Casimir bounds for a Heisenberg magnet on the infinite square-kagome lattice

Site i has spin sᵢ and spin vector Sᵢ (ħ = 1), for which its name also stands. Letters name the sites of a cell, subscripts give the cell's coordinates, and H is the sum of h over all translations. Enclose the ground-state energy per cell, e₀, for
  (a) h = 3a₀₀·b₀₀ + 3b₀₀·c₀₀ + 3c₀₀·d₀₀ + 3a₀₀·d₀₀ + 2a₀₀·f₀₀ + 2b₀₀·f₀₀ + 2c₁₀·f₀₀ + 2d₁₀·f₀₀ + 2b₀₀·g₀₀ + 2c₀₀·g₀₀ + 2a₀₁·g₀₀ + 2d₀₁·g₀₀, with spin 3/2 on sites a, b, c and d; 1/2 on sites f and g
  (b) h = 2a₀₀·b₀₀ + 2b₀₀·c₀₀ + 2c₀₀·d₀₀ + 2a₀₀·d₀₀ + a₀₀·f₀₀ + b₀₀·f₀₀ + c₁₀·f₀₀ + d₁₀·f₀₀ + b₀₀·g₀₀ + c₀₀·g₀₀ + a₀₁·g₀₀ + d₀₁·g₀₀, with spin 3/2 on sites a, b, c and d; 1 on sites f and g

(a) Giving each term its own lowest eigenvalue, e₀ ≥ −65. Larger blocks can do better, and the addition of angular momenta solves some of them. Translates of a term count as the same term.

If the spins of two groups of sites add up to p ≥ q, the scalar product of their spin vectors is at least −q(p + 1). Allowing stars (a site with some of its neighbours), write h as the sum of the left sides in
  (3/2)a₀₁·(g₀₀ + b₀₁ + d₀₁ + f₀₁) ≥ −(3/2)·(3/2)·5 = −45/4
  (3/2)b₀₀·(a₀₀ + c₀₀ + f₀₀ + g₀₀) ≥ −45/4
  (3/2)c₁₀·(f₀₀ + b₁₀ + d₁₀ + g₁₀) ≥ −45/4
  (3/2)d₁₁·(g₁₀ + f₀₁ + a₁₁ + c₁₁) ≥ −45/4
  (1/2)f₀₀·(a₀₀ + b₀₀ + c₁₀ + d₁₀) ≥ −(1/2)·(1/2)·7 = −7/4
  (1/2)g₀₀·(b₀₀ + c₀₀ + a₀₁ + d₀₁) ≥ −7/4
The shared terms add up: 3/2 + 1/2 = 2 for a₀₁·g₀₀, a₀₀·f₀₀, b₀₀·f₀₀, b₀₀·g₀₀, c₁₀·f₀₀, c₀₀·g₀₀, d₀₁·g₀₀, d₁₀·f₀₀; 3/2 + 3/2 = 3 for a₀₀·b₀₀, a₀₀·d₀₀, b₀₀·c₀₀, c₀₀·d₀₀. So e₀ ≥ −97/2 = −48.5.

Over all pairs of a group with total spin S, Σ Sᵢ·Sⱼ = [S(S+1) − Σ sᵢ(sᵢ+1)]/2. Allowing fully connected groups, write h as the sum of the left sides in
  a₀₀·(b₀₀ + d₀₀) ≥ −(3/2)·4 = −6
  c₀₀·(b₀₀ + d₀₀) ≥ −6
  2[a₀₀·b₀₀ + a₀₀·f₀₀ + b₀₀·f₀₀] ≥ 2(3/4 − 2·(15/4) − 3/4)/2 = −15/2
  2[b₀₀·c₀₀ + b₀₀·g₀₀ + c₀₀·g₀₀] ≥ −15/2
  2[f₀₀·c₁₀ + f₀₀·d₁₀ + c₁₀·d₁₀] ≥ 2(3/4 − 3/4 − 2·(15/4))/2 = −15/2
  2[g₀₀·a₀₁ + g₀₀·d₀₁ + a₀₁·d₀₁] ≥ −15/2
Here 1 + 2 = 3 for a₀₀·b₀₀, a₀₀·d₀₀, b₀₀·c₀₀, c₀₀·d₀₀. So e₀ ≥ −42. Allowing bipartite blocks (two groups with every bond between them) gains nothing.

For an upper bound, take the state, repeated in every cell, with
  a₀₀ + c₀₀ (spin 3) and b₀₀ + d₀₀ (spin 3) coupled to spin 0, with scalar product −12
  f₀₀ᶻ = g₀₀ᶻ = 1/2
In a group of sites at its largest spin p, Sᵢ acts as sᵢ/p times the group's spin, and an inner bond gives sᵢsⱼ. A bond between separate factors of the state gives ⟨Sᵢᶻ⟩⟨Sⱼᶻ⟩. This gives ⟨h⟩ = 3·(−3) + 3·(−3) + 3·(−3) + 3·(−3) = −36.

Hence −42 ≤ e₀ ≤ −36, a gap of 17% of the trial energy's depth below the spectrum's mean (at 0).

(b) Term by term, e₀ ≥ −50.

Allowing stars, write h as the sum of the left sides in
  a₀₁·(g₀₀ + b₀₁ + d₀₁ + f₀₁) ≥ −(3/2)·6 = −9
  b₀₀·(a₀₀ + c₀₀ + f₀₀ + g₀₀) ≥ −9
  c₁₀·(f₀₀ + b₁₀ + d₁₀ + g₁₀) ≥ −9
  d₁₁·(g₁₀ + f₀₁ + a₁₁ + c₁₁) ≥ −9
Here 1 + 1 = 2 for a₀₀·b₀₀, a₀₀·d₀₀, b₀₀·c₀₀, c₀₀·d₀₀. So e₀ ≥ −36.

Allowing fully connected groups, write h as the sum of the left sides in
  a₀₀·(b₀₀ + d₀₀) ≥ −6
  c₀₀·(b₀₀ + d₀₀) ≥ −6
  a₀₀·b₀₀ + a₀₀·f₀₀ + b₀₀·f₀₀ ≥ (0 − 2·(15/4) − 2)/2 = −19/4
  b₀₀·c₀₀ + b₀₀·g₀₀ + c₀₀·g₀₀ ≥ −19/4
  f₀₀·c₁₀ + f₀₀·d₁₀ + c₁₀·d₁₀ ≥ (0 − 2 − 2·(15/4))/2 = −19/4
  g₀₀·a₀₁ + g₀₀·d₀₁ + a₀₁·d₀₁ ≥ −19/4
Here 1 + 1 = 2 for a₀₀·b₀₀, a₀₀·d₀₀, b₀₀·c₀₀, c₀₀·d₀₀. So e₀ ≥ −31. Allowing bipartite blocks gains nothing.

For an upper bound, take the state, repeated in every cell, with
  b₀₀ + d₀₀ (spin 3) and a₀₀ + c₀₀ (spin 3) coupled to spin 0, with scalar product −12
  f₀₀ᶻ = g₀₀ᶻ = 1
This gives ⟨h⟩ = 2·(−3) + 2·(−3) + 2·(−3) + 2·(−3) = −24.

Hence −31 ≤ e₀ ≤ −24, a gap of 29% of the trial energy's depth below the spectrum's mean (at 0).